How small can Es¹⁹⁺ be?

The einsteinium ion Es¹⁹⁺ has 80 electrons and a fixed nucleus, with H = Σᵢ(−½∇ᵢ² − 99/rᵢ) + W (continuum, nonrelativistic, atomic units), where W sums 1/rᵢⱼ over 3160 pairs. What do bounds on energies prove about ⟨Σrᵢ⟩, ⟨Σrᵢ²⟩ and ⟨Σ1/rᵢ²⟩ in an exact ground state, of energy E?

Bounds are rounded outwards (lower ones down, upper ones up), as are the two percentages that pin ⟨Σ1/rᵢ²⟩. The gap and percentages come from the printed numbers.

The Hartree–Fock determinant [Xe] 4f¹⁴ 5d¹⁰ 5f² ³H gives E ≤ −30434. So for an observable A and any number t, a lower bound L on H + tA gives, in the ground state, t⟨A⟩ ≥ L − E ≥ L + 30434. Smearing the 80 electrons to Gaussians of width s lowers their repulsion, and their difference from a screening charge (charges q shaped like exp(−r²/a²)) has a positive Coulomb energy. Dropping that square gives Onsager's inequality W ≥ Σᵢu(rᵢ) − D, with u(r) = maxₛ[Σq erf(r/√(a² + s²))/r − 1/(√(2π)s)] and D = ΣΣqq′/√(π(a² + a′²)). That leaves independent electrons, whose lowest levels we add up. At t = 0, (q, a) = (3.3, 0.02), (13.2, 0.07), (33.6, 0.21), (29.6, 0.54) gives D ≤ 10481.91 (the unrounded sum of self-energies near 217, 993, 2145, 647 and cross terms near 675, 593, 204, 2261, 810, 1937). At a few radii, with one term for each Gaussian and the smeared electron's self-energy last, adding the terms as rounded:

r | best s | u(r) | screened charge 99 − ru
0.01 | 0.011 | 153 + 209 + 180 + 62 − 36 = 568 | 93.3
0.03 | 0.016 | 99 + 196 + 179 + 62 − 25 = 511 | 83.7
0.1 | 0.035 | 33.0 + 122.7 + 165.8 + 61.0 − 11.4 = 371.1 | 61.9
0.3 | 0.082 | 11.0 + 44.0 + 105.3 + 55.5 − 4.9 = 210.9 | 35.7
1 | 0.32 | 3.30 + 13.20 + 33.59 + 28.88 − 1.25 = 77.72 | 21.3

Lower bounds on the filled levels of −½∇² − 99/r + u are 1s² −4347.89, 2s² −784.34, 2p⁶ −763.17, 3s² −216.52, 3p⁶ −205.61, 3d¹⁰ −184.71, 4s² −69.09, 4p⁶ −63.80, 4d¹⁰ −53.76, 4f¹⁴ −39.75, 5s² −26.88, 5p⁶ −24.61, 5d¹⁰ −20.48, 5f² −15.22, so E ≥ −20409.02 − 10481.91 ≥ −30891. That gap, 457 or 1.5% of the upper bound's size, gets divided by t, so t can't be small, while a large t distorts the atom.

The virial theorem puts the kinetic energy at T ≤ 30891. Hardy's inequality gives ⟨Σ1/rᵢ²⟩ ≤ 8T ≤ 247128. Filling oscillator shells, 2 × 1.5 + 6 × 2.5 + 12 × 3.5 + 20 × 4.5 + 30 × 5.5 + 10 × 6.5 = 380, gives ⟨Σrᵢ²⟩ ≥ 380²/2T ≥ 2.3. Filling hydrogenic ones gives ⟨Σ1/rᵢ⟩ ≤ 2√((2/2 + 8/8 + 18/18 + 32/32 + 20/50)T) ≤ 738, so ⟨Σrᵢ⟩ ≥ 80²/738 ≥ 8.6. Adding tA to the one-electron potential, and refitting the screening, gives, around the best t:

A | t | L | ⟨A⟩
Σ1/rᵢ² | −0.015 | −31733 | ≤ 86600
Σ1/rᵢ² | −0.03 | −32705 | ≤ 75700
Σ1/rᵢ² | −0.07 | −36363 | ≤ 84700
Σ1/rᵢ² | 0.03 | −29486 | ≥ 31600
Σ1/rᵢ² | 0.07 | −28003 | ≥ 34728
Σ1/rᵢ² | 0.15 | −25810 | ≥ 30826
Σrᵢ | 100 | −28536 | ≥ 18.9
Σrᵢ | 200 | −26453 | ≥ 19.9
Σrᵢ | 500 | −21049 | ≥ 18.7
Σrᵢ² | 150 | −29428 | ≥ 6.7
Σrᵢ² | 300 | −28338 | ≥ 6.9
Σrᵢ² | 700 | −26222 | ≥ 6.0

With the term 300r², (q, a) = (2.1, 0.016), (8.7, 0.051), (18.1, 0.13), (50.6, 0.29) gives D ≤ 12566.76 and, per electron, the lower bounds 1s² −4301.56, 2s² −740.15, 2p⁶ −718.62, 3s² −173.26, 3p⁶ −162.44, 3d¹⁰ −141.70, 4s² −15.09, 4p⁶ −10.17, 4d¹⁰ −1.20, 4f¹⁴ 9.89, 5s² 62.32, 5p⁶ 64.52, 5d¹⁰ 67.96, 5g² 68.00, so H + tA ≥ −15770.68 − 12566.76 ≥ −28338. Hence ⟨Σrᵢ²⟩ ≥ (−28338 + 30434)/300 ≥ 6.9. Compared with t = 0, this filling has 2 more in 5g, with 2 fewer in 5f.

With the term 200r, (q, a) = (2.4, 0.017), (10.4, 0.056), (28.4, 0.16), (38.6, 0.34) gives D ≤ 12503.84 and, per electron, the lower bounds 1s² −4294.90, 2s² −727.08, 2p⁶ −706.77, 3s² −151.24, 3p⁶ −141.17, 3d¹⁰ −122.14, 4s² 12.85, 4p⁶ 17.60, 4d¹⁰ 26.24, 4f¹⁴ 37.05, 5s² 84.99, 5p⁶ 87.29, 5d¹⁰ 91.12, 5f² 94.83, so H + tA ≥ −13948.50 − 12503.84 ≥ −26453. Hence ⟨Σrᵢ⟩ ≥ (−26453 + 30434)/200 ≥ 19.9.

The term −0.03/r² lowers the effective l of s states to √(¼ − 0.06) − ½ = −0.064. Then (q, a) = (3.1, 0.018), (12.8, 0.067), (32.4, 0.2), (31.3, 0.52) gives D ≤ 10589.13 and, per electron, the lower bounds 1s² −5027.82, 2s² −855.88, 2p⁶ −782.01, 3s² −232.60, 3p⁶ −209.33, 3d¹⁰ −186.01, 4s² −73.58, 4p⁶ −64.80, 4d¹⁰ −54.07, 4f¹⁴ −39.73, 5s² −28.17, 5p⁶ −24.86, 5d¹⁰ −20.54, 5f² −15.21, so H + tA ≥ −22114.94 − 10589.13 ≥ −32705. Hence ⟨Σ1/rᵢ²⟩ ≤ (−32705 + 30434)/(−0.03) ≤ 75700.

For comparison, per electron in the determinant's (not canonical) orbitals:

subshell | ⟨1/r²⟩ | ⟨r⟩ | ⟨r²⟩
1s | 19418 | 0.0153 | 0.000311
2s | 2216 | 0.0637 | 0.00475
2p | 741 | 0.0537 | 0.00348
3s | 527 | 0.157 | 0.0282
3p | 177 | 0.149 | 0.0257
3d | 104 | 0.129 | 0.0193
4s | 149 | 0.331 | 0.123
4p | 49.8 | 0.329 | 0.122
4d | 28.3 | 0.322 | 0.119
4f | 17.8 | 0.304 | 0.106
5s | 42.5 | 0.654 | 0.476
5p | 14.1 | 0.672 | 0.504
5d | 7.55 | 0.714 | 0.572
5f | 4.10 | 0.801 | 0.728
sum over all 80 | 52252 | 27.2 | 15.2

So ⟨Σ1/rᵢ²⟩, of which 1s supplies 74%, is pinned between 66% and 145% of the determinant's value. The bound on ⟨Σrᵢ⟩ reaches 73% (from T alone, 32%), and that on ⟨Σrᵢ²⟩, of which 5d supplies 38%, reaches 45% (from T alone, 15%). Neither gets an upper bound, since for t < 0 the energy is unbounded below.